A screened interlayer exciton

For layers 0.5 apart with screening length r₀ = 10, the attraction is modelled as v = ∫₀^∞ e^(−t) dt/√(r² + 0.25 + 100t²). In excitonic units the relative motion in the continuum plane has H = −½∇² + V, with V = −v. Enclose E, the third level with angular momentum m = 0.

Bounds are rounded outwards (lower ones down, upper ones up), and coefficients so as to lower each tangent and raise the parabola. Gaps and percentages come from the printed numbers.

Near 0, v ≈ 0.3159, and far out v ≈ 1/r − (801/8)/r³. Since V ≥ −1/r, the Coulomb level with two nodes, n = 5/2, gives E ≥ −1²/(2·2.5²) = −2/25. V is convex in 1/r, so it lies above its tangent at r = 11, −0.01899 − 0.5655/r. Hence E ≥ −0.01899 − 0.5655²/(2·2.5²) ≥ −0.04458. V is concave in r², so it lies below the parabola −0.04486 + 0.0000154r² that touches at r = 30. Its frequency is ω = √0.0000308, so E ≤ −0.04486 + 5ω ≤ −0.01711.

Some values, each from the unrounded v:
r | r·v | V | tangent | parabola
0.7 | 0.185 | −0.265 | −0.827 | −0.0449
2 | 0.374 | −0.187 | −0.302 | −0.0448
6 | 0.635 | −0.106 | −0.113 | −0.0443
10 | 0.754 | −0.0754 | −0.0755 | −0.0433
20 | 0.881 | −0.0440 | −0.0473 | −0.0387
30 | 0.930 | −0.0310 | −0.0378 | −0.0310
60 | 0.977 | −0.0163 | −0.0284 | 0.0106
100 | 0.991 | −0.00991 | −0.0246 | 0.109

Temple's E ≥ ⟨H⟩ − variance/(ρ − ⟨H⟩) needs a floor ρ under all but three levels of m = 0. The tangent at r = 17, with n = 7/2, gives −0.00966 − 0.6918²/(2·3.5²) ≥ −0.0292. Counting nodes in a staircase below V gives ρ = −0.0204.

Lehmann's and Ritz's bounds from (1 + αr)exp(−αr), with a geometric sequence of α chosen afresh in each row. The moments (uncertified) are Ritz's, and the variance is that of the mixture with the highest Temple bound. Gaps are relative to the binding at the best upper bound.
functions | first α | ratio | ⟨r⟩ | ⟨v⟩ | variance | lower | upper | gap/binding | seconds, given the α
3 | 0.17 | 1.2 | 24.4 | 0.0456 | 9.4e-6 | −0.03153 | −0.03060 | 0.030 | 0.1
4 | 0.2 | 1.2 | 22.2 | 0.0495 | 8.5e-7 | −0.030961 | −0.030888 | 0.0024 | 0.05
5 | 0.2 | 1.2 | 22.3 | 0.0492 | 1.4e-7 | −0.0309017 | −0.0308916 | 3.3e-4 | 0.06
7 | 0.2 | 1.2 | 22.2 | 0.0493 | 8.6e-8 | −0.0309010 | −0.0308940 | 2.3e-4 | 0.07
10 | 0.2 | 1.2 | 22.2 | 0.0493 | 5.8e-8 | −0.0308963 | −0.0308944 | 6.1e-5 | 0.1
14 | 0.08 | 1.3 | 22.2 | 0.0493 | 2.9e-10 | −0.030894598 | −0.030894570 | 9.1e-7 | 0.1

So −0.030894598 ≤ E ≤ −0.030894570. Half of the variance comes from r < 3.9 with three functions, and from r < 47 with 14. Relative to the binding energy, the earlier lower bounds fall short of the best upper one by 159% (Coulomb) and 44% (tangent).

Some low levels:
m, level | tangent | parabola | lower | upper
0, 1 | −0.1572 | −0.103 | −0.127824 | −0.127823
1, 1 | −0.0748 | −0.0567 | −0.068263 | −0.068262
0, 2 | −0.0748 | −0.0357 | −0.054002 | −0.053999
2, 1 | −0.04458 | −0.0357 | −0.042172 | −0.042171
1, 2 | −0.04458 | −0.024 | −0.036888 | −0.036887
0, 3 | −0.04458 | −0.01711 | −0.030895 | −0.030894
So 2p lies at least 0.0142 below 2s, with which 1/r makes it degenerate. The first two s levels' upper bounds give binding energies in the ratio 2.4, against 9 for 1/r.